Lowest energy at 2 flux quanta per cell in an oblique lattice with plane group p2

A spinless charge in the infinite plane has H = (−i∇ − A)² + V, with

V = 0.1 C₁ + 0.1 C₂ + 0.1 C₃
C₁ = cos x
C₂ = cos y
C₃ = cos(x − y)

The coordinates are the phases bᵢ·r of the cell's reciprocal basis, so ∇² = ∂x² + 0.5∂x∂y + 2∂y², with energies in units of ħ²b₁²/2m. Reciprocal vectors G = (h, j) have integer entries, and |G|² = h² + 0.5hj + 2j². Lengths are in units of 1/b₁. The field B = curl A is uniform, and B times the cell's area is 2π × 2. Bound the bottom E₀ of the spectrum.

Bounds are rounded outwards (lower ones down, upper ones up) unless marked ≈, and the factors exp(−X/2) and √(1 − exp(−X)) below are rounded up. Percentages come from the printed numbers.

The cell's area is 4π²/√1.9375, so B ≈ 0.44306861, and without V the Landau levels are (2n + 1)B. Term by term V ≥ −(0.1×1 + 0.1×1 + 0.1×1) = −0.3, and subdividing the cell proves V ≥ v = −0.151. Hence E₀ ≥ B + v ≥ 0.2920. By the diamagnetic inequality, E₀ is also at least its value with no field, which plane waves put above −0.0090. To mix the two, let K = (−i∇ − A)² ≥ B and write H = 0.9K + (0.1K + V). The bracket is at least the bottom of −0.1∇² + V, which plane waves put above −0.0524. So E₀ ≥ 0.9B − 0.0524 ≥ 0.3463, better than either.

Let P project on the lowest Landau level. It turns a wave exp(iG·r) into exp(−X/2) times a unitary, with X = |G|²/2B. These are the waves of V and V²:

wave | G² | sum of coefficients' sizes ≤ | X | exp(−X/2) ≤
C₁ | 1 | 1 | 1.13 | 0.569
C₂ | 2 | 1 | 2.26 | 0.324
C₃ | 2.5 | 1 | 2.8212 | 0.244
C₄ = cos(x + y) | 3.5 | 1 | 3.95 | 0.139
C₅ = cos 2x | 4 | 1 | 4.51 | 0.105
C₆ = cos(2x − y) | 5 | 1 | 5.64 | 0.060
C₇ = cos(x − 2y) | 8 | 1 | 9.03 | 0.011
C₈ = cos 2y | 8 | 1 | 9.03 | 0.011
C₉ = cos(2x − 2y) | 10 | 1 | 11.3 | 0.004

So ‖PVP‖ ≤ 0.1×0.569 + 0.1×0.324 + 0.1×0.244 = 0.1137. Each wave leaks out of the level with amplitude √(1 − exp(−X)), so the squared coupling to higher levels is at most (0.1×0.823 + 0.1×0.947 + 0.1×0.97)² ≤ 0.0751. It's also at most ‖PV²P‖, and
V² = 0.015 + 0.01 C₁ + 0.01 C₂ + 0.01 C₃ + 0.01 C₄ + 0.005 C₅ + 0.01 C₆ + 0.01 C₇ + 0.005 C₈ + 0.005 C₉
makes that at most 0.015 + 0.01×0.569 + 0.01×0.324 + 0.01×0.244 + 0.01×0.139 + 0.005×0.105 + 0.01×0.06 + 0.01×0.011 + 0.005×0.011 + 0.005×0.004 ≤ 0.0291. The two blocks of H are at least B − 0.1137 ≥ 0.32936 and 3B + v ≥ 1.17820. The 2×2 matrix with that diagonal and squared coupling 0.0291 gives E₀ ≥ 0.2963, which is no improvement. From above, the level's Gaussian state damps each wave by exp(−X). Centred at (1, 1)π, where C₁ ≈ −1.00, C₂ ≈ −1.00 and C₃ ≈ 1.00, it gives E₀ ≤ 0.4063.

The unitaries for (1, 0) and (0, 1) commute up to exp(±2πi × 1/2), so they reduce to 2×2 clock and shift matrices, times phases exp(iθ₁) and exp(iθ₂). Now let P keep N levels. At each θ, Ritz's method gives an upper bound. Any E < (2N + 1)B + v is a lower one if no eigenvalue falls below it on subtracting [PV²P − (PVP)²]/[(2N + 1)B + v − E] (Schur). The best state's energy is stationary in θ, so a grid of half-spacing δ misses it by at most ½Σ|V(G)|(|h| + |j|)²δ² ≈ 0.300δ², an allowance that the lower bounds include.

N | (2N + 1)B + v | E₀ ≥ | E₀ ≤ | width/(B − E₀) | allowance for θ | time
1 | 1.18 | 0.3675 | 0.3733 | 8.1% | 2.8×10⁻⁵ | 0.3 s
2 | 2.06 | 0.3704 | 0.3733 | 4.1% | 2.8×10⁻⁵ | 0.2 s
4 | 3.84 | 0.3716 | 0.3728 | 1.7% | 2.8×10⁻⁵ | 0.2 s
8 | 7.38 | 0.371853 | 0.371872 | 0.027% | 3.1×10⁻⁶ | 0.3 s
32 | 28.65 | 0.3718536 | 0.3718568 | 0.0045% | 3.1×10⁻⁶ | 1.4 s

So 0.3718536 ≤ E₀ ≤ 0.3718568, and the lattice lowers the energy by between 0.0712118 and 0.0712151. The lowest level's upper bound alone finds 98% of the proved 0.0712118. At other fields:

flux quanta | B | E₀ | B − E₀
0 | 0 | [−0.0090, −0.0089] | [0.0089, 0.0090]
1 | 0.22153 | [0.1696, 0.1698] | [0.0517, 0.0520]
2 | 0.44306861 | [0.3718536, 0.3718568] | [0.0712118, 0.0712151]
4 | 0.88614 | [0.7960, 0.7961] | [0.0900, 0.0902]